C₂¹¹⁺ at a bond length of 4, lowest πu state: from a local energy fitted at a few configurations to a proof

An electron moves around two fixed nuclei on the z axis: A, of charge 6, at z = −2, and B, of charge 6, at z = 2. Its distances are a from A and b from B. E is the lowest level with angular momentum 1 about the z axis. In atomic units, without the constant Coulomb energy between A and B,
  H = −∇²/2 + V, with V = −6/a − 6/b.
A large variational calculation gives E ≈ −5.99521 (computed), and the continuum for this symmetry starts at 0. The task is to prove a lower bound without a basis set.

The configurations are |a − b| ≤ 4 ≤ a + b. Let c = (a² + b² − 16)/(2ab), the cosine of the angle between the directions to A and B. The lowest state is unique and has no nodes beyond those that its symmetry forces, so it is χ times a function of a and b that is symmetric in a and b, where χ = x + iy. As ∇²χ = 0, ∇²(χf) = χΔf, where Δf = ∇²f + 2∇χ·∇f/χ. Then
  |∇a|² = 1, |∇b|² = 1, ∇a·∇b = c, Δa = 4/a, Δb = 4/b.

The local energy of φ = χ exp(−S) is
  W = Hφ/φ = V + ΔS/2 − |∇S|²/2.
For any state ψ of this form, integration by parts gives ⟨ψ|H − W|ψ⟩ = ∫|∇ψ − ψ∇φ/φ|²/2 ≥ 0, so E ≥ inf W (Barta's inequality). Here S must be finite inside the region. It may have cusps, but no kink across a surface, which would add a delta function to W. It is easy to choose the coefficients that maximize the lowest W on a sample of configurations, but that proves nothing, since the optimum tends to push W down wherever it is not sampled. So minimize W numerically to find a counterexample, a simple configuration where W is lower, add it to the sample, and optimize again. The coefficients are rounded one at a time, optimizing the rest again. Rounding can lower W a little. The final bound is a round number just below inf W, and its gap to E comes from the printed numbers. Where W can diverge, the constraint is that its leading coefficient is not negative. Limits are for ε → 0⁺.

Take S = α(a + b) + β(a − b)⁴ + γ(a − b)⁶, for which
  W = 2(α − 3)/a + 8β(a − b)³/a + 12γ(a − b)⁵/a + 2(α − 3)/b − 8β(a − b)³/b − 12γ(a − b)⁵/b + 12β(a − b)² + 30γ(a − b)⁴ − 12βc(a − b)² − 30γc(a − b)⁴ − (α + 4β(a − b)³ + 6γ(a − b)⁵)²/2 − (α − 4β(a − b)³ − 6γ(a − b)⁵)²/2 − c(α + 4β(a − b)³ + 6γ(a − b)⁵)(α − 4β(a − b)³ − 6γ(a − b)⁵).
The last two terms of S were picked by scanning about 25 simple ones, with constants sized from the variational wave function. That scan already optimized S over all configurations, and proved E ≥ −6.47 with
  S = 1.63(a + b) − 0.0163(a − b)⁴ + 0.00045(a − b)⁶.
Here the coefficients are found again from a sample, and the known optimum's gap to E sets how finely to round, and when to stop.

Begin with a sample of typical configurations, drawn at random from the variational wave function and moved to the nearest points of a coarse grid:
  a = 4.25, b = 0.75 (on the side of B): W ≈ −9.41 + 3.14α − 290β − 4270γ − (1.19α)² − (132β + 2420γ)²
  a = 3.75, b = 1.25 (on the side of B): W ≈ −6.4 + 2.13α + 11.3β + 594γ − (0.98α)² − (63.7β + 598γ)²
  a = 4.25, b = 1.75 (on the side of B): W ≈ −4.84 + 1.61α + 7.14β + 374γ − (1.16α)² − (50.6β + 474γ)²
  a = 4, b = 1 (on the side of B): W ≈ −7.5 + 2.5α − 67.5β − 60.8γ − (1.06α)² − (101β + 1360γ)²

Round 1. The best coefficients for the sample are about γ = 0.0013, β = −0.0267 and α = 1.1, and the lowest W in it is then −5.61. That is above the computed E, so W must be lower somewhere else.
A counterexample is a = 4 + ε, b = ε (at B), where
  εW → 2α − 512β − 12288γ − 6.
With these coefficients that is −6.1, so W → −∞. Add it to the sample.

Round 2. The best coefficients for the sample are about γ = 0.00026, β = −0.0131 and α = 1.25, and the lowest W in it is then −6.20.
A counterexample is a = 3.95, b = 0.05 (between A and B, on the side of B), where
  W ≈ −121.52 + 40.506α − 9005.9β − 199920γ − (335.56β + 7655.8γ)².
With these coefficients that is −10.67. Add it to the sample.

Round 3. The best coefficients for the sample are about γ = 0.00027, β = −0.0133 and α = 1.37, and the lowest W in it is then −6.26.
A counterexample is a = 3.8, b = 0.2 (between A and B, on the side of B), where
  W ≈ −31.579 + 10.526α − 1457β − 24293γ − (263.93β + 5130.7γ)².
With these coefficients that is −8.85. Add it to the sample.

Round 4. The best coefficients for the sample are about γ = 0.00041, β = −0.0154 and α = 1.58, and the lowest W in it is then −6.34.
A counterexample is a = 3.6, b = 0.4 (between A and B, on the side of B), where
  W ≈ −16.7 + 5.56α − 337β − 2660γ − (185β + 2850γ)².
With these coefficients that is −6.64. Add it to the sample.

Round 5. The best coefficients for the sample are about γ = 0.00043, β = −0.0157 and α = 1.623, and the lowest W in it is then −6.37.
A counterexample is a = 4.05, b = 0.05 (on the axis, on the side of B), where
  W = −2α² + 3280α/81 − 819200β/81 − 6553600γ/27 − 3280/27.
With these coefficients that is −6.62. Add it to the sample.

Round 6. The best coefficients for the sample are about γ = 0.00043, β = −0.01573 and α = 1.63, and the lowest W in it is then −6.38.
A counterexample is a = 4.3, b = 0.3 (on the axis, on the side of B), where
  W ≈ −21.395 + 7.1318α − 1587.6β − 38102γ − (1.4142α)².
With these coefficients that is −6.50. Add it to the sample.

Round 7. The best coefficients for the sample are about γ = 0.00042, β = −0.0156 and α = 1.63, and the lowest W in it is then −6.39.
A counterexample is a = 4, b = 0.7 (on the side of B), where
  W ≈ −10.07 + 3.357α − 219.6β − 2288γ − (1.043α)² − (137.3β + 2243γ)².
With these coefficients that is −6.46. Add it to the sample.

Round 8. The best coefficients for the sample are about γ = 0.0005, β = −0.0175 and α = 1.62, and the lowest W in it is then −6.43.
A counterexample is a = 3.8, b = 0.7 (on the side of B), where
  W ≈ −10.15 + 3.383α − 139.2β − 676γ − (0.8938α)² − (130.6β + 1883γ)².
With these coefficients that is −6.47. Add it to the sample.

Round 9. The best coefficients for the sample are about γ = 0.00048, β = −0.017 and α = 1.64, and the lowest W in it is then −6.44.
No configuration is much lower now. With S = 1.64(a + b) − 0.017(a − b)⁴ + 0.00048(a − b)⁶, the inequality W ≥ −6.48, with its denominators cleared, was verified rigorously for all configurations by Bernstein subdivision. That proves E ≥ −6.48, which leaves a gap of 0.48 to the computed E. This bound is worse than the −6.47 that the scan had already proved. Without rounding, the lowest W in the sample could reach −6.43 (computed). So no coefficients can give more than about that, and the rest of the gap needs more terms.